Combining N-representability conditions on a budget: 8 electrons in 8 orbitals of triacetylene with its C3–C4–C5 angle at 80°

Triacetylene (C₆H₂, SMILES C#CC#CC#C, with its heavy atoms numbered from the left), with its C3–C4–C5 angle set to 80°. It lies in the xy plane. Bond lengths in Å: C1–C2 1.21; C2–C3 1.35; C3–C4 1.22. We keep 8 electrons in 8 localized RHF/6-31G orbitals, and freeze the other 30. Filled in the mean field: 1 = σ(C2–C3), 2 = πz(C3–C4), 3 = sp(C4), 4 = πz(C1–C2). Empty: 5 = π*(C3–C4), 6 = πz*(C3–C4), 7 = πz*(C1–C2), 8 = σ*(C2–C3).

H = Σ h_pq E_pq + ½ Σ (pq|rs)(E_pq E_rs − δ_qr E_ps), where E_pq = a_p†a_q + b_p†b_q, and a and b annihilate up and down electrons. Our bounds are for this finite model, defined by these rounded integrals, with h_pq = h_qp, (pq|rs) = (qp|rs) = (rs|pq) and all others zero. Repulsion integrals under 15 were replaced by their mean field. All energies are in millihartree.
h11 = −3742, h22 = −2934, h33 = −2533, h44 = −2408, h55 = −2665, h66 = −2492, h77 = −2168, h88 = −2529, h13 = 24, h18 = 91, h24 = −122, h26 = −159, h27 = −51, h35 = 145, h46 = −92, h47 = 391, h58 = −13, h67 = −40
(11|11) = 741, (11|22) = 424, (11|33) = 249, (11|44) = 366, (11|55) = 484, (11|66) = 359, (11|77) = 426, (11|88) = 712, (22|22) = 469, (22|33) = 364, (22|44) = 229, (22|55) = 451, (22|66) = 453, (22|77) = 259, (22|88) = 433, (33|33) = 558, (33|44) = 161, (33|55) = 355, (33|66) = 467, (33|77) = 171, (33|88) = 257, (44|44) = 469, (44|55) = 247, (44|66) = 207, (44|77) = 476, (44|88) = 382, (55|55) = 545, (55|66) = 425, (55|77) = 280, (55|88) = 502, (66|66) = 520, (66|77) = 227, (66|88) = 370, (77|77) = 511, (77|88) = 448, (88|88) = 735
(12|12) = 35, (14|14) = 19, (15|15) = 37, (16|16) = 21, (17|17) = 27, (18|18) = 156, (23|23) = 20, (25|25) = 16, (26|26) = 117, (27|27) = 21, (28|28) = 21, (35|35) = 50, (36|36) = 55, (47|47) = 134, (48|48) = 15, (56|56) = 15, (58|58) = 39, (68|68) = 18, (78|78) = 33
(11|24) = 45, (11|26) = 119, (11|35) = −64, (11|47) = −125, (11|67) = 36, (22|18) = −79, (22|26) = 35, (22|27) = 48, (22|35) = −22, (22|46) = 32, (22|47) = −54, (22|67) = 36, (33|18) = −41, (33|24) = −21, (33|26) = −97, (33|27) = 31, (33|35) = 75, (33|46) = 45, (33|47) = −27, (44|18) = 71, (44|24) = 22, (44|26) = 39, (44|27) = −41, (44|35) = −23, (44|46) = −41, (55|18) = −100, (55|26) = 67, (55|27) = 43, (55|35) = −51, (55|46) = 23, (55|47) = −58, (55|67) = 39, (66|18) = −70, (66|26) = −49, (66|27) = 43, (66|35) = 21, (66|46) = 45, (66|47) = −40, (66|67) = 26, (77|18) = 82, (77|24) = 28, (77|26) = 53, (77|27) = −41, (77|35) = −30, (77|46) = −39, (77|47) = −18, (88|24) = 43, (88|26) = 119, (88|35) = −67, (88|47) = −130, (88|67) = 41
(12|14) = 17, (12|16) = 26, (12|28) = −20, (12|68) = −22, (12|78) = −21, (14|17) = −21, (14|48) = 15, (14|78) = −23, (15|58) = −35, (16|28) = −18, (16|68) = −18, (17|48) = −19, (17|78) = 27, (18|26) = −34, (18|27) = −41, (18|35) = 18, (18|46) = −16, (18|47) = −37, (18|67) = −15, (23|36) = −27, (24|26) = 20, (24|47) = −23, (26|35) = −53, (26|46) = −15, (26|67) = 17, (28|68) = 18, (46|47) = −15, (47|67) = −23, (48|78) = −20

What is the best lower bound on the energy E of the lowest singlet that we can find, if the conditions that we add to P, Q and G may cost 8000 in all? The variational 2-RDM (two-electron reduced density matrix) lower bound, or bootstrap, is a semidefinite program. Its unknowns are the one- and two-body moments (expectation values), and it minimizes ⟨H⟩ under conditions that the true state meets. The moments that it finds, the minimizer, need not be those of any state. They can be taken real, and averaged over spin rotations and the changes of orbitals' signs that leave H unchanged. We start with the sum rules ⟨N⟩ = 8, ⟨E_pq N⟩ = 8⟨E_pq⟩ and ⟨S²⟩ = 0, and with ⟨O†O⟩ ≥ 0 for every O that removes two electrons (the P condition), adds two (Q) or moves one (G).

For orbital 1, say, α1 = a1†a1, β1 = b1†b1, α1′ = 1 − α1, n1 = E11, m1 = 2 − n1, S1 is its spin, and z1 and s1 project on zero and single occupation. A configuration lists the number of electrons in each orbital. The upper bound comes from a trial state, here the lowest singlet eigenvector, at −14046.186. Its main configurations, with their weights rounded down, are 22220000 92.5%, 22200020 2.3%, 20220200 1.2%, 21121100 1.2%, 22121000 0.52%, 22020200 0.38%. Numbers are computed in floating point unless they are called proved. Proved bounds are rounded outwards. Unproved energies and gains can be off by 1 in their last digit, as we round them so that they add up. Working uses the printed numbers, an expectation value given without working uses the unrounded moments, and a 0 may be a small number rounded.

P, Q and G give −14058.282, which leaves a gap of 12.096. We show a few of the moments, rounded, in units of 10⁻⁴. We mostly pick ones that differ a lot from the trial state's, or that a test below depends on.
moment | meaning | trial state | minimizer
z1 | σ(C2–C3) empty | 39 | 73
m4n5 | holes in πz(C1–C2) times electrons in π*(C3–C4) | 14 | 197
n5n7 | electrons in π*(C3–C4) times electrons in πz*(C1–C2) | 14 | 187
S1·S8 | spin correlation of σ(C2–C3) and σ*(C2–C3) | −16 | −28
E41E87 | electrons from σ(C2–C3) to πz(C1–C2) and from πz*(C1–C2) to σ*(C2–C3) | 143 | 236
E62E53 | electrons from πz(C3–C4) to πz*(C3–C4) and from sp(C4) to π*(C3–C4) | 2170 | 2526
E81E72 | electrons from σ(C2–C3) to σ*(C2–C3) and from πz(C3–C4) to πz*(C1–C2) | 703 | 1176
Against the trial state, the minimizer changes the terms of H that move no electrons by +17.67. Among the others, it saves most on moving two electrons from σ(C2–C3) and πz(C3–C4) to πz*(C1–C2) and σ*(C2–C3) (−3.88), then two electrons from πz(C3–C4) and sp(C4) to π*(C3–C4) and πz*(C3–C4) (−3.77), then a pair from σ(C2–C3) to π*(C3–C4) (−2.58).
With K = n5 + n6 + n7 + n8 electrons excited, ⟨K(K − 1)⟩/⟨K⟩ would be 1 for double excitations alone. It is 1.04 in the trial state and 1.98 in the minimizer, whose excitations come in larger bunches.

Erdahl's T1 condition is ⟨O†O + OO†⟩ ≥ 0 for any sum O of products of three annihilators. The three-body terms cancel. T2 is like T1, but for products of a creator followed by two annihilators. The negative eigenvalues of the whole T1 matrix, over spin orbitals, add up to −3339 in those units, with most weight on products of the orbitals 236 (5%), 247 (5%), 147 (5%) and 356 (4%). Those of T2 add up to −14903, led by 6†47 (2%), 5†26 (2%), 3†26 (2%) and 6†26 (2%).

To find the numbered tests, we scan thousands of simple inequalities at the minimizer, and pick a few that it breaks, favouring short ones with a large estimated gain.

(1) This tests the amplitude for moving two electrons from σ(C2–C3) and πz*(C1–C2) to πz(C1–C2) and σ*(C2–C3) with the T2 operators u = b1†a1a8 and v = b4†a1a7, writing (u,v) for ⟨u†v + vu†⟩.
(u,u) = ⟨α1β1′α8 + α1′β1α8′⟩ = ⟨α1′ − α1′β1′ − α1′α8 + β1′α8⟩ = 86 − 73 − 82 + 63 = −6, which is already impossible
(v,v) = ⟨α1β4′α7 + α1′β4α7′⟩ = ⟨α1′ − α1′β4′ − α1′α7 + β4′α7⟩ = 86 − 38 − 37 + 290 = 301
(u,v) = ⟨−a8†b4†b1a7⟩ = −65
For O = 6u + v, (O,O) = 36(−6) + 301 + 12(−65) = −695, which is impossible. The trial state gives 208.

(2) W = S1·S8 − S1·S7 vanishes unless σ(C2–C3) has an unpaired electron. If only orbital 8 has one too, W ≥ −¾, and if only 7 has, W ≥ −¼. If both have, W is 0 in the quartet and ±½√3 in the doublets. So, rounding down, W ≥ −⅞ s1.
⟨⅞ s1 + S1·S8 − S1·S7⟩ = ⅞(28) + (−28) − 11 = −14.5, which is impossible. The trial state gives 17.5.

(3) This tests the amplitude for moving two electrons from σ(C2–C3) and πz*(C1–C2) to πz(C1–C2) and σ*(C2–C3) with the T2 operators u = b1†a1a8, v = b2†a1a6 and w = b4†a1a7.
(u,u) = ⟨α1β1′α8 + α1′β1α8′⟩ = ⟨α1′ − α1′β1′ − α1′α8 + β1′α8⟩ = 86 − 73 − 82 + 63 = −6, which is already impossible
(v,v) = ⟨α1β2′α6 + α1′β2α6′⟩ = ⟨α1′ − α1′β2′ − α1′α6 + β2′α6⟩ = 86 − 42 − 43 + 180 = 181
(w,w) = ⟨α1β4′α7 + α1′β4α7′⟩ = ⟨α1′ − α1′β4′ − α1′α7 + β4′α7⟩ = 86 − 38 − 37 + 290 = 301
(u,v) = ⟨−a8†b2†b1a6⟩ = −50
(u,w) = ⟨−a8†b4†b1a7⟩ = −65
(v,w) = ⟨−a7†b2†b4a6⟩ = 22
For O = 6u + v + w, (O,O) = 36(−6) + 181 + 301 + 12(−50) + 12(−65) + 2(22) = −1070, which is impossible. The trial state gives 144.

(4) X = β1′ + α8 − α1′ takes integer values, so X(X − 1) ≥ 0.
⟨½X(X − 1)⟩ = ⟨α1′ − α1′β1′ − α1′α8 + β1′α8⟩ = −5, which is impossible. The trial state gives 9.

Braces limit O to some orbitals. Three sets in braces give the orbitals for each of O's three factors. Doublet or quartet limits O to that spin. We can ask that a few orbitals have a positive reduced density matrix, with only the electron numbers and spins that the other orbitals can complete. Its higher moments are new unknowns, shared with any other condition on those orbitals.
A condition's cost is its number of Lagrange multipliers: one for an equation or inequality, and r(r + 1)/2 for each spin block with r rows, which makes 6304 for P, Q and G. Its least eigenvalue is that of its matrix at the current minimizer, in the moments' units, with a row for each distinct product of operators. Its gain is the rise in the bound when we add it and solve again. A density matrix has a row for each allowed state. Higher moments are chosen to make the least eigenvalue as large as possible, even where kept conditions share them.
These are the candidates, each tried on its own. Some come from the tests. The others are of types drawn at random, with any orbitals picked from many choices for a large estimated gain, at this minimizer or at the one with another candidate added.
condition | cost | least eigenvalue | gain
(a) (4) for every choice of orbitals | 56 | – | 0.097
(b) density matrix of {1,7,8} | 105 | −0.62 | 0.226
(c) quartet T1 | 1596 | −33 | 1.814
(d) density matrices of {1,2,5,8} and {1,5,6,8} | 1890 | −0.77 | 1.906
(e) T2 on {1,2,4,6,7,8}†{7,8}{1,4,8} | 2676 | −36 | 2.395
(f) T1 on {1,3,4,5,6,8} | 2695 | −36 | 1.733
(g) T1 on {1,2,4,6,7,8} | 2695 | −58 | 4.747
(h) T2 on {2,3,4,5,6,7}†{2,3,6}{2,3,5,6} | 4761 | −75 | 1.246

Do the gains add? We try some pairs.
conditions | cost | sum of their gains | gain together
(a) and (b) | 161 | 0.323 | 0.230
(a) and (d) | 1946 | 2.003 | 1.915
(a) and (f) | 2751 | 1.830 | 1.829
(a) and (h) | 4817 | 1.343 | 1.311
(b) and (c) | 1701 | 2.040 | 2.234
(b) and (d) | 1995 | 2.132 | 1.955
(c) and (d) | 3486 | 3.720 | 3.747
(c) and (h) | 6357 | 3.060 | 2.635
(d) and (e) | 4566 | 4.301 | 3.896
(e) and (f) | 5371 | 4.128 | 3.951
(f) and (g) | 5390 | 6.480 | 5.927
(f) and (h) | 7456 | 2.979 | 2.475
Of these pairs, (f) and (g) overlap most, by 0.553. (b) and (c) help each other most, by 0.194.

These are all the combinations that fit the budget and leave no room for another candidate.
conditions | cost | sum of their gains | gain together
(a), (b), (c), (d) and (e) | 6323 | 6.438 | 5.020
(a), (b), (c), (d) and (f) | 6342 | 5.776 | 4.084
(a), (b), (c), (d) and (g) | 6342 | 8.790 | 6.449
(a), (b), (c), (e) and (f) | 7128 | 6.265 | 5.022
(a), (b), (c), (e) and (g) | 7128 | 9.279 | 5.310
(a), (b), (c), (f) and (g) | 7147 | 8.617 | 6.257
(a), (b), (c) and (h) | 6518 | 3.383 | 2.960
(a), (b), (d), (e) and (f) | 7422 | 6.357 | 4.272
(a), (b), (d), (e) and (g) | 7422 | 9.371 | 6.227
(a), (b), (d), (f) and (g) | 7441 | 8.709 | 6.343
(a), (b), (d) and (h) | 6812 | 3.475 | 3.045
(a), (b), (e) and (h) | 7598 | 3.964 | 3.357
(a), (b), (f) and (h) | 7617 | 3.302 | 2.656
(a), (b), (g) and (h) | 7617 | 6.316 | 5.599
We keep (a), (b), (c), (d) and (g). Adding up the separate gains would have chosen (a), (b), (d), (e) and (g), and lost 0.222.

The gap is now 5.647. What is still wrong with the minimizer?
moment | meaning | trial state | minimizer
m2m3 | holes in πz(C3–C4) times holes in sp(C4) | 137 | 257
m2n6 | holes in πz(C3–C4) times electrons in πz*(C3–C4) | 695 | 826
m4n6 | holes in πz(C1–C2) times electrons in πz*(C3–C4) | 102 | 298
n6n7 | electrons in πz*(C3–C4) times electrons in πz*(C1–C2) | 56 | 280
E62E53 | electrons from πz(C3–C4) to πz*(C3–C4) and from sp(C4) to π*(C3–C4) | 2170 | 2429
Against the trial state, the minimizer changes the terms of H that move no electrons by +10.29. Among the others, it saves most on moving two electrons from πz(C3–C4) and sp(C4) to π*(C3–C4) and πz*(C3–C4) (−2.74), then two electrons from σ(C2–C3) and πz(C3–C4) to πz*(C1–C2) and σ*(C2–C3) (−1.80), then an electron from πz(C3–C4) to πz*(C3–C4) (−1.72).
⟨K(K − 1)⟩/⟨K⟩ is 1.71, against 1.04 in the trial state.

The negative eigenvalues of T1 add up to −667, led by 266 (8%), 236 (8%), 256 (6%) and 226 (6%). Those of T2 add up to −4607, led by 3†26 (4%), 2†36 (3%), 2†35 (3%) and 6†26 (3%).

(5) This tests the amplitude for moving a pair from sp(C4) to πz*(C3–C4) with the T2 operators u = a3†a2a6, v = b2†a2b5 and w = b6†a2b3.
(u,u) = ⟨α2α3′α6 + α2′α3α6′⟩ = ⟨α2′ − α2′α3′ − α2′α6 + α3′α6⟩ = 251 − 59 − 245 + 94 = 41
(v,v) = ⟨α2β2′β5 + α2′β2β5′⟩ = ⟨α2′ − α2′β2′ − α2′β5 + β2′β5⟩ = 251 − 153 − 61 + 54 = 91
(w,w) = ⟨α2β3β6′ + α2′β3′β6⟩ = ⟨1 − α2′ − β3′ − β6 + α2′β3′ + α2′β6 + β3′β6⟩ = 10000 − 251 − 190 − 301 + 70 + 168 + 94 = 9590
(u,v) = ⟨a6†b2†b5a3⟩ = 56
(u,w) = ⟨a6†b6†b3a3⟩ = −698
(v,w) = ⟨b5†b6†b3b2⟩ = −561
For O = 17u − 4v + w, (O,O) = 289(41) + 16(91) + 9590 − 136(56) + 34(−698) − 8(−561) = −3965, which is impossible. The trial state gives 4712.

T2′ extends T2 by letting each of its two squares add its own single annihilators, on any of the same orbitals, to O.
Leaving out each addition in turn would lose 0.000, 0.000, 0.274, 1.310 and 2.663. So the density matrix of {1,7,8}, for one, could now be dropped. For comparison, P, Q and G would leave 3.868 with all of T1 at a cost of 15792, or 0.454 with all of T2′ at a cost of 164856.

For the conditions that we kept, the Lagrange multipliers write H as a constant plus terms with nonnegative expectation values (a sum-of-squares certificate, too long to print). Rounding them and the trial state, checking in exact arithmetic and rounding the result outwards proves −14051.833 ≤ E ≤ −14046.185.
Evaluating the certificate in the trial state shows where the remaining gap is, rounded so as to add up: 0.359 in P, 0.728 in Q, 2.474 in G, 0.001 in the density matrix of {1,7,8}, 0.291 in quartet T1, 0.565 in the density matrices of {1,2,5,8} and {1,5,6,8} and 1.229 in T1 on {1,2,4,6,7,8}. The other condition has under 0.001.